Ground-state bootstrap of coupled anharmonic modes

On the whole of ℝ², with ħ = 1, H = ½(p_x² + p_y²) + V and
  V = −x² + 0.1x⁴ + y² + 0.1y⁴ + 0.5x²y².
Bound the ground energy E₀ on both sides.

Bounds, including derived ones, are rounded outwards (lower ones down, upper ones up). Widths and growth factors come from the printed numbers, and keep two significant digits.

The ground state is invariant under y → −y and x → −x. The partial derivatives of V are
  V_x = 0.4x³ + xy² − 2x
  V_y = x²y + 0.4y³ + 2y
Stationarity, ⟨[H, O]⟩ = 0, gives
  O = xp_x: ⟨p_x²⟩ = 0.4⟨x⁴⟩ + ⟨x²y²⟩ − 2⟨x²⟩
  O = yp_y: ⟨p_y²⟩ = ⟨x²y²⟩ + 0.4⟨y⁴⟩ + 2⟨y²⟩
So E₀ = ⟨ε⟩, with ε = 0.3x⁴ + 1.5x²y² + 0.3y⁴ − 2x² + 2y².

Every state has ⟨O†O⟩ ≥ 0, and the ground state also has ⟨O†[H, O]⟩ ≥ 0, as O cannot lower its energy. For O = ∂_x + W, with a polynomial W, these are ⟨P⟩ ≥ 0 and ⟨N⟩ ≥ 0, where
  P = xV_x + W² − W_x, N = ½V_xx − 2WV_x + 0.5|∇W|², and likewise in the other variables.

From below:
  O = ∂_x + 0.1x: P₁ = 0.4x⁴ + x²y² − 1.99x² − 0.1
  O = ∂_y + 2y: P₂ = x²y² + 0.4y⁴ + 6y² − 2
  ε − 0.5P₁ − 0.5P₂ = 0.1x⁴ + 0.5x²y² + 0.1y⁴ − 1.005x² − y² + 1.05
This equals −1.5 + 0.302x²y² + vᵀGv, where the positive pivots of G's Gaussian elimination show that it is a sum of squares:
  v = (y², x², 1), G = [0.1, 0.099, −0.5; 0.099, 0.1, −0.5025; −0.5, −0.5025, 2.55], pivots ≈ 0.10, 0.0020, 0.022
Hence E₀ ≥ −1.5.

From above:
  O = ∂_x + 0.6x: N₃ = −0.48x⁴ − 1.2x²y² + 3x² + 0.5y² − 0.82
  O = ∂_y + 2y: N₄ = −4x²y² − 1.6y⁴ + 0.5x² − 7.4y² + 3
  −ε − 0.63N₃ − 0.28N₄ = 0.0024x⁴ + 0.376x²y² + 0.148y⁴ − 0.03x² − 0.243y² − 0.3234
This equals −0.45 + 0.34x²y² + vᵀGv:
  v = (y², x², 1), G = [0.148, 0.018, −0.1215; 0.018, 0.0024, −0.015; −0.1215, −0.015, 0.1266], pivots ≈ 0.15, 2.1×10⁻⁴, 0.027
Hence E₀ ≤ 0.45.

From below:
  O = ∂_x − 0.886x + 0.194x³ + 0.035xy²: P₅ = 0.037636x⁶ + 0.01358x⁴y² + 0.001225x²y⁴ + 0.056232x⁴ + 0.93798x²y² − 1.797004x² − 0.035y² + 0.886
  O = ∂_x + 0.084x + 0.13x³ + 0.035xy²: N₆ = −0.104x⁶ − 0.288x⁴y² − 0.07x²y⁴ + 0.52885x⁴ − 0.0119x²y² + 0.0006125y⁴ + 0.96876x² + 0.50294y² − 0.996472
  O = ∂_y + 1.21y + 0.277x²y + 0.151y³: P₇ = 0.076729x⁴y² + 0.083654x²y⁴ + 0.022801y⁶ + 1.67034x²y² + 0.76542y⁴ − 0.277x² + 3.0111y² − 1.21
  O = ∂_y + 2.61y + 0.001x²y + 0.14y³: N₈ = −0.002x⁴y² − 0.2808x²y⁴ − 0.112y⁶ + 0.0000005x⁴ − 5.223578x²y² − 2.5598y⁴ + 0.50261x² − 8.7438y² + 4.40605
  ε − 1.16P₅ − 0.42N₆ − 1.14P₇ − 0.247N₈ = 0.00002224x⁶ + 0.01823014x⁴y² + 0.00197104x²y⁴ + 0.00167086y⁶ + 0.0126537565x⁴ − 0.197022634x²y² + 0.05943455y⁴ − 0.13071923x² + 0.5564298y² − 0.31813611
This equals −0.67 + 0.00002224x⁶ + Σ vᵀGv:
  v = (y², x², 1), G = [0.07123455, −0.002511317, 0.0082149; −0.002511317, 0.0126537565, −0.065359615; 0.0082149, −0.065359615, 0.35186389], pivots ≈ 0.071, 0.013, 0.014
  v = (y³, x²y, y), G = [0.00167086, 0.00098552, −0.0059; 0.00098552, 0.01823014, −0.096; −0.0059, −0.096, 0.54], pivots ≈ 0.0017, 0.018, 0.034
Hence E₀ ≥ −0.67.

Give weight 1 to x and y and weight 2 to each momentum. Both conditions, for all O up to a total weight, and stationarity, for products of two such O, form a semidefinite program in the moments. Its least and greatest ⟨H⟩ bound E₀, and its duals are checked exactly. The width between the bounds is relative to the zero-point energy, E₀ − min V ≈ 2.16.

constraints | free moments | lower | upper | width | seconds
⟨V⟩ with position moments only | 5 | −2.5001 | none | — | 0.01
weight 2, without ⟨O†[H, O]⟩ ≥ 0 | 5 | −1.48 | none | — | 0.02
weight 2 (8 operators) | 5 | −1.48 | 0.42 | 0.88 | 0.04
weight 3 (16 operators) | 10 | −0.45 | 0.24 | 0.32 | 0.05
weight 4 (30 operators) | 16 | −0.3425 | −0.23 | 0.052 | 0.08
weight 5 (50 operators) | 25 | −0.33818 | −0.317 | 0.0098 | 0.2
weight 6 (80 operators) | 35 | −0.3378036 | −0.3321 | 0.0026 | 0.7
weight 7 (120 operators) | 49 | −0.33779685 | −0.33779615 | 3.2×10⁻⁷ | 2
weight 8 (175 operators) | 64 | −0.33779684 | −0.33779683 | 4.6×10⁻⁹ | 10

Trial states give E₀ ≤ −0.322 (Hartree product) and E₀ ≤ −0.33779682 (44 oscillator states a variable). The bootstrap's upper bound passes the first at weight 6.

With constraints left out at weight 6, each bound's distance from the opposite end of the best interval, [−0.33779684, −0.33779683], grows by the factor in brackets:

restriction | lower | upper
no product of two momenta | −0.33831 (×76) | −0.279 (×10)
no O above weight 2 mixes variables | −0.348 (×1500) | −0.266 (×13)
⟨O†O⟩ only without momenta | −0.337817 (×3.0) | −0.323 (×2.6)
⟨O†[H, O]⟩ ≥ 0 only to weight 5, stationarity kept | −0.33818 (×57) | −0.317 (×3.7)
no O of weight 6 acts on y | −0.337889 (×14) | −0.320 (×3.1)

The same constraints bound other means. The further columns are uncertified.

mean of | certified at weight 6 | a loose optimum at weight 2, without ⟨O†[H, O]⟩ ≥ 0 | Hartree product state
x² | [3.721, 3.765] | 4.78 | 3.74
y² | [0.21095, 0.21194] | 0.25 | 0.20
x²y² | [0.7252, 0.7325] | 0 within 10⁻⁴ | 0.76
x⁴ | [18.50, 18.79] | 24.02 | 18.52
p_x² | [0.685, 0.718] | 0.052 | 0.70

The covariance of x² and y² is in [−0.073, −0.052], so they are anticorrelated. O = x − 0.06x³ − 0.01xy² has zero mean, ⟨O[H, O]⟩ ≤ 0.1294 and ⟨O²⟩ ≥ 1.8831, so E₁ − E₀ ≤ 0.069 (diagonalization gives 0.037). The variance of y is at least 0.21, so the dipole sum rule makes its polarizability at least 4 × 0.21² ≥ 0.176.